Eight protons and nine neutrons in the 0g9/2 shell with a Gaussian force: bounds on the lowest I = 7/2, T = 1/2 level

Eight protons and nine neutrons occupy one j = 9/2 orbit, a finite basis of 20 states, as in the simplest model of ⁹⁷Cd on a ⁸⁰Zr core. In MeV,
H = −2 n₀ − 0.87 n₁ − 1.09 n₂ − 1.2 n₃ − 0.3 n₄ − 1.33 n₅ + 0.16 n₆ − 1.68 n₇ + 0.68 n₈ − 4.2 n₉,
where n_J counts the pairs of angular momentum J = 0, …, 9 (isospin 1 for even J, 0 for odd). The pair energies come, scaled and rounded, from an attraction ∝ exp(−r²/μ²) in even partial waves, and a repulsion half as strong in odd ones, with μ = 1.5 in units of the oscillator length. Bound E, the lowest of the three levels with total spin I = 7/2 and isospin T = 1/2.

Bounds are rounded outwards (lower ones down, upper ones up), and the certificate's collected terms down. Gaps and percentages come from the printed numbers.

⟨H⟩ depends only on the mean n_J ≥ 0, so minimizing it under any conditions that every state obeys bounds E from below. There are 17·16/2 = 136 pairs, so E ≥ 136·(−4.2) = −571.2. Written as a sum over pairs, T² fixes Y = n₀ + n₂ + n₄ + n₆ + n₈ at T(T + 1)/2 + 3·17·15/8 = 96. Likewise I² fixes X = 2 n₁ + 6 n₂ + 12 n₃ + 20 n₄ + 30 n₅ + 42 n₆ + 56 n₇ + 72 n₈ + 90 n₉ at I(I + 1) + 17·15·j(j + 1) = 63/4 + 25245/4 = 6327. These sum rules give −258.50, at n₀ = 465/8, n₈ = 303/8 and n₉ = 40.

The square of the rank-k multipole operator (k = 2, …, 9) can't be negative. Recoupled into pairs, it is G_k = 17 + 2 Σ R_k(J) n_J ≥ 0, with R_k(J) = −10(−1)^J{9/2 9/2 J; 9/2 9/2 k} (a 6j symbol). The isovector one (k ≥ 1) is G′_k = 51 + 2 (Σ_(J even) − 3 Σ_(J odd)) R_k(J) n_J ≥ 0. The three holes form pairs too. In a channel of w = 2J + 1 (singlet) or 3(2J + 1) (triplet) states, reordering the operators counts h_J = n_J + w(1 − 2·17/20) ≥ 0 of them, so n₀ ≥ 21/10, n₁ ≥ 21/10, n₂ ≥ 21/2, n₃ ≥ 49/10, n₄ ≥ 189/10, n₅ ≥ 77/10, n₆ ≥ 273/10, n₇ ≥ 21/2, n₈ ≥ 357/10 and n₉ ≥ 133/10. The SO(5) quasi-spin Casimir gives n₀ = [(17 − v)(9 − v)/4 + t(t + 1) − 3/4]/10 at seniority v and reduced isospin t. State counting allows (v, t) = (3, 1/2), so n₀ = 21/10.

Of these 28 inequalities the minimum violates 17. Each step imposes the violated one that raises the bound most. Only the closest runners-up are named, and bounds come from the unrounded minima.
1. G′₁ = 51 − (198 n₀ − 570 n₁ + 174 n₂ − 450 n₃ + 118 n₄ − 234 n₅ + 30 n₆ + 78 n₇ − 90 n₈ + 486 n₉)/99 is −227 there. Imposing G′₁ ≥ 0 gives E ≥ −152.98, at n₀ ≈ 38.60, n₁ ≈ 15.97, n₈ ≈ 57.40 and n₉ ≈ 24.03. In its place, G₉ (which was −99) would give −181.01, G′₃ (which was −173) would give −196.80 and G′₉ (which was −65) would give −209.34.
2. G′₉ = 51 − (92378 n₀ + 226746 n₁ + 50388 n₂ + 81396 n₃ + 11628 n₄ + 11628 n₅ + 969 n₆ + 513 n₇ + 19 n₈ + 3 n₉)/46189 is −105 there. Imposing G′₉ ≥ 0 gives E ≥ −115.35, at n₀ ≈ 22.13, n₅ ≈ 23.43, n₆ ≈ 39.53, n₈ ≈ 34.34 and n₉ ≈ 16.57. In its place, G₃ (which was −126) would give −118.49, n₀ ≤ 21/10 would give −125.64 and G₉ (which was −34) would give −127.96.
3. Imposing n₇ ≥ 21/2 gives E ≥ −106.98, at n₀ ≈ 22.84, n₅ ≈ 17.48, n₆ ≈ 37.83, n₇ = 21/2, n₈ ≈ 35.33 and n₉ ≈ 12.02. In its place, G′₃ (which was −105) would give −108.74.
4. G₉ = 17 − (92378 n₀ − 75582 n₁ + 50388 n₂ − 27132 n₃ + 11628 n₄ − 3876 n₅ + 969 n₆ − 171 n₇ + 19 n₈ − n₉)/46189 is −28.0 there. Imposing G₉ ≥ 0 gives E ≥ −101.43, at n₀ ≈ 12.08, n₁ ≈ 0.578, n₃ ≈ 12.79, n₆ ≈ 63.66, n₇ = 21/2, n₈ ≈ 20.27 and n₉ ≈ 16.13. In its place, n₀ ≤ 21/10 would give −101.51.
5. G′₅ = 51 − (858 n₀ − 1014 n₁ − 247 n₂ + 1161 n₃ − 17 n₄ − 1017 n₅ + 104 n₆ + 1128 n₇ + 204 n₈ + 108 n₉)/429 is −63.1 there. Imposing G′₅ ≥ 0 gives E ≥ −96.21, at n₀ ≈ 12.08, n₁ ≈ 4.22, n₃ ≈ 1.26, n₅ ≈ 9.65, n₆ ≈ 63.66, n₇ = 21/2, n₈ ≈ 20.27 and n₉ ≈ 14.37. In its place, n₅ ≥ 77/10 would give −97.26.
6. Imposing n₄ ≥ 189/10 gives E ≥ −95.24, at n₀ ≈ 9.99, n₁ ≈ 3.85, n₃ ≈ 2.44, n₄ = 189/10, n₅ ≈ 8.66, n₆ ≈ 35.91, n₇ = 21/2, n₈ ≈ 31.20 and n₉ ≈ 14.55. In its place, G′₂ (which was −19) would give −95.29.
7. Imposing n₀ ≤ 21/10 gives E ≥ −95.17, at n₀ = 21/10, n₁ ≈ 2.44, n₂ ≈ 14.72, n₃ ≈ 6.89, n₄ = 189/10, n₅ ≈ 4.94, n₆ ≈ 22.47, n₇ = 21/2, n₈ ≈ 37.82 and n₉ ≈ 15.23. In its place, G₇ (which was −25) would give −95.18.
8. Imposing n₅ ≥ 77/10 gives E ≥ −93.67, at n₀ = 21/10, n₁ ≈ 3.49, n₂ ≈ 14.72, n₃ ≈ 3.59, n₄ = 189/10, n₅ = 77/10, n₆ ≈ 22.47, n₇ = 21/2, n₈ ≈ 37.82 and n₉ ≈ 14.73. In its place, G₃ (which was −5.3) would give −93.92.
9. Imposing n₆ ≥ 273/10 gives E ≥ −92.34, at n₀ = 21/10, n₁ ≈ 4.27, n₂ ≈ 12.52, n₃ ≈ 2.70, n₄ = 189/10, n₅ = 77/10, n₆ = 273/10, n₇ = 21/2, n₈ ≈ 35.18 and n₉ ≈ 14.83. In its place, G₃ (which was −5.3) would give −92.86.
10. Imposing n₈ ≥ 357/10 gives E ≥ −90.10, at n₀ = 21/10, n₁ ≈ 4.203, n₂ = 12, n₃ ≈ 3.219, n₄ = 189/10, n₅ = 77/10, n₆ = 273/10, n₇ = 21/2, n₈ = 357/10 and n₉ ≈ 14.377. In its place, n₃ ≥ 49/10 would give −92.23.
11. Imposing n₃ ≥ 49/10 gives E ≥ −90.02, at n₀ = 21/10, n₁ ≈ 2.71, n₂ = 12, n₃ = 49/10, n₄ = 189/10, n₅ = 77/10, n₆ = 273/10, n₇ = 21/2, n₈ = 357/10 and n₉ ≈ 14.19. In its place, G₃ (which was −0.91) would give −90.07.
Now all 28 hold, and G′₁, G′₉, G₉ and G′₅ are no longer tight. For a certificate, subtract the conditions with rounded multipliers, collect terms, and give all 136 pairs the lowest coefficient:
H ≥ H − 1.2334 h₇ − 1.3198 h₄ − 1.137 (21/10 − n₀) − 0.59955 h₅ − 2.6123 h₆ − 4.2675 h₈ − 0.048409 h₃ + 0.068636 (Y − 96) + 0.037841 (X − 6327)
≥ 18.01743 − 0.79437 n₀ − 0.79432 n₁ − 0.79432 n₂ − 0.79432 n₃ − 0.79435 n₄ − 0.79432 n₅ − 0.79435 n₆ − 0.79431 n₇ − 0.79432 n₈ − 0.79431 n₉
≥ 18.01743 − 136·0.79437 ≥ −90.02.
Leaving out one group at a time, the linear program falls to −95.13 without the hole pairs and to −91.71 without seniority, and can spare the G′_k, the even-rank G_k or the odd-rank G_k.

Trial states in this sector bound E from above. One of greatest G₂, with n_J ≈ 2.10, 2.74, 10.87, 5.68, 19.01, 7.78, 27.32, 10.50, 36.69, 13.30, gives E ≤ −85.48. The best I = 7/2, T = 1/2 vector in 29 determinants (70 ms), with n_J ≈ 2.10, 2.13, 10.98, 5.00, 19.87, 8.24, 27.30, 11.33, 35.75, 13.30, gives E ≤ −87.15. The best vector's excess of 2.87 MeV over −90.02 comes from the certificate's terms (multiplier times value in the unrounded state), led by 1.3198·0.969 for h₄ (45%), 1.2334·0.830 for h₇ (36%), 0.59955·0.540 for h₅ (11%) and 4.2675·0.0515 for h₈ (8%).

For O of the form a†a†a† (T1) or a†a†a (T2), the three-body terms of O†O + OO† ≥ 0 cancel, which leaves 49 matrix conditions on the n_J, of size ≤ 10. Step 11 satisfies them all, so they gain nothing.
conditions | E ≥ | gap | time
sum rules | −258.50 | 3511% | <1 ms
linear program | −90.02 | 59% | 6 ms
+ T1 | −90.02 | 59% | 30 ms
+ T2 | −90.02 | 59% | 90 ms
Gaps to the upper bound are shares of the 4.88 MeV spread of the pair energies. So −90.02 ≤ E ≤ −87.15 MeV.

Nearby spins have these numbers of levels, two lower bounds and upper bound.
I | levels | linear program | + T1, T2 | E ≤
1/2 | 1 | −89.45 | −89.45 | −86.56
3/2 | 1 | −89.56 | −89.56 | −85.91
5/2 | 2 | −89.75 | −89.75 | −87.58
7/2 | 3 | −90.02 | −90.02 | −87.15
9/2 | 3 | −91.61 | −91.61 | −90.96
11/2 | 3 | −90.77 | −90.77 | −90.21
13/2 | 3 | −91.26 | −91.26 | −89.80
15/2 | 2 | −91.72 | −91.32 | −89.28
The lowest T = 1/2 level lies at or below −90.96. Run on all 13 possible spins, listed or not, the linear program leaves I = 9/2, 13/2, 15/2, 17/2 or 19/2 for it, the least bound among the rest being −90.77 at I = 11/2. Adding T1 and T2 leaves I = 9/2, 13/2, 15/2 or 17/2, the least bound among the rest being −90.91 at I = 19/2.